Testing a local energy checked on a grid for a three-term power-law potential on the half-line

(a) A particle on the half-line x > 0, with ψ(0) = 0, has H = −d²/dx² + V with V = 2x − 1/x + 6/x² (ħ²/2m = 1). E₀ is its lowest energy. Writing ψ = xf(x) makes f a radial function in 3 dimensions, with ∇²f = f″ + 2f′/x and weight x². Let C be the least value of Hξ/ξ at x = 1/2, 1 and 2, where ξ > 0 stands for f and has −ξ′/ξ = 9/4 − 3/x. Prove or refute the claim E₀ ≥ C.
(b) As in (a), with V = 9x − 1/x + 6/x² and −ξ′/ξ = 7/2 − 3/x.

Bounds are rounded outwards (lower ones down, upper ones up), and in the proof C is rounded towards E₀. Gaps and percentages come from the rounded numbers as printed.

(a) The local energy is 2x − 1/x + 6/x² + (9/(2x) − 3/x²) − (81/16 − 27/(2x) + 9/x²) = 2x − 81/16 + 17/x − 6/x², with the values
  x = 1/2: 1 − 81/16 + 34 − 24 = 95/16
  x = 1: 2 − 81/16 + 17 − 6 = 127/16
  x = 2: 4 − 81/16 + 17/2 − 3/2 = 95/16
so C = 95/16 < 5.938. But at x = 1/3 it is 2/3 − 81/16 + 51 − 54 = −355/48, which is lower, so Barta's inequality with ξ does not give C.

Let E₁ be the next level. The Kratzer potential V₀ = 6/x² − 12/x has levels eₙ = −36/(n + 3)². Since
  x(V − V₀ − 75/8) = 2x² − 75x/8 + 11 = 2(x − 75/32)² + 7/512 ≥ 0
min–max gives E₁ ≥ −9/4 + 75/8 = 57/8. If E₁ ≥ ρ, then (H − E₀)(H − ρ) ≥ 0, so a state of mean energy η < ρ and variance σ² gives Temple's bounds η − σ²/(ρ − η) ≤ E₀ ≤ η.

For f = φ = x³ e^(−2x), (H + 4)f = (2x + 15/x − 6/x²)φ. Averaging over the normalized φ², ⟨xⁿ⁺¹⟩/⟨xⁿ⟩ = (n + 9)/4, so ⟨1/x⁴⟩ = 16/105, ⟨1/x³⟩ = 4/21, ⟨1/x²⟩ = 2/7, ⟨1/x⟩ = 1/2, ⟨x⟩ = 9/4 and ⟨x²⟩ = 45/8. Then
  (f, (H + 4)f) = ⟨2x + 15/x − 6/x²⟩ = 9/2 + 15/2 − 12/7 = 72/7
  ‖(H + 4)f‖² = ⟨4x² + 60 − 24/x + 225/x² − 180/x³ + 36/x⁴⟩ = 45/2 + 60 − 12 + 450/7 − 240/7 + 192/35 = 7419/70
so η = −4 + 72/7 = 44/7 and σ² = 7419/70 − (72/7)² = 93/490. Thus E₀ ≥ 44/7 − (93/490)/(57/8 − 44/7) = 1424/235 > 6.059. That exceeds C, so the claim is true here.

So 6.059 ≤ E₀ ≤ 6.286, a gap of 17% of the zero-point energy (1.36). Numerically (uncertified) E₀ ≈ 6.2453. On the same scale the lower bound misses it by 14%, and the upper by 3.0%. C = 5.9375 lies below the numerical E₀ by 23% of that scale.

(b) The local energy is 9x − 1/x + 6/x² + (7/x − 3/x²) − (49/4 − 21/x + 9/x²) = 9x − 49/4 + 27/x − 6/x², with the values
  x = 1/2: 9/2 − 49/4 + 54 − 24 = 89/4
  x = 1: 9 − 49/4 + 27 − 6 = 71/4
  x = 2: 18 − 49/4 + 27/2 − 3/2 = 71/4
so C = 71/4 = 17.75. But at x = 1/4 it is 9/4 − 49/4 + 108 − 96 = 2, which is lower, so Barta's inequality with ξ does not give C.

The state f = x² e^(−a²x²/2) has ⟨xⁿ⁺²⟩/⟨xⁿ⟩ = (n + 7)/(2a²) and ⟨x⟩ = 16/(5√π·a), and kinetic energy 11a²/10. So ⟨H⟩ = 11a²/10 + 144/(5√π·a) − 16a/(15√π) + 12a²/5, which has a minimum near a = 1.35, and a = 4/3 gives E₀ ≤ 88/45 + 108/(5√π) − 64/(45√π) + 64/15 < 17.61. That is less than C, so the claim is false.

A valid lower bound. For real W(x), integrating ‖f′ + Wf‖² by parts gives H = A†A + U, with A = d/dx + W and U = V + div W − W², where div W = W′ + 2W/x (it is enough to treat f that vanish near x = 0). As A†A ≥ 0, E₀ ≥ inf U, and a number lies under U if the difference can be written with no negative term. With W = b + a/x, U = 9x − b² + (−2ab + 2b − 1)/x + (−a² + a + 6)/x², and inf U is largest near a = −2.00 and b = 2.44. For W = 5/2 − 2/x,
  div W = 5/x − 2/x² and W² = 25/4 − 10/x + 4/x²
  U = 9x − 25/4 + 14/x
  x(U − 97/6) = 9x² − 269x/12 + 14 = 9(x − 269/216)² + 215/5184 ≥ 0
so E₀ ≥ 97/6 > 16.16.

So 16.16 ≤ E₀ ≤ 17.61, a gap of 40% of the zero-point energy (3.63). Numerically (uncertified) E₀ ≈ 17.565. On the same scale the lower bound misses it by 39%, and the upper by 1.2%. C = 17.75 lies above the numerical E₀ by 5.1% of that scale.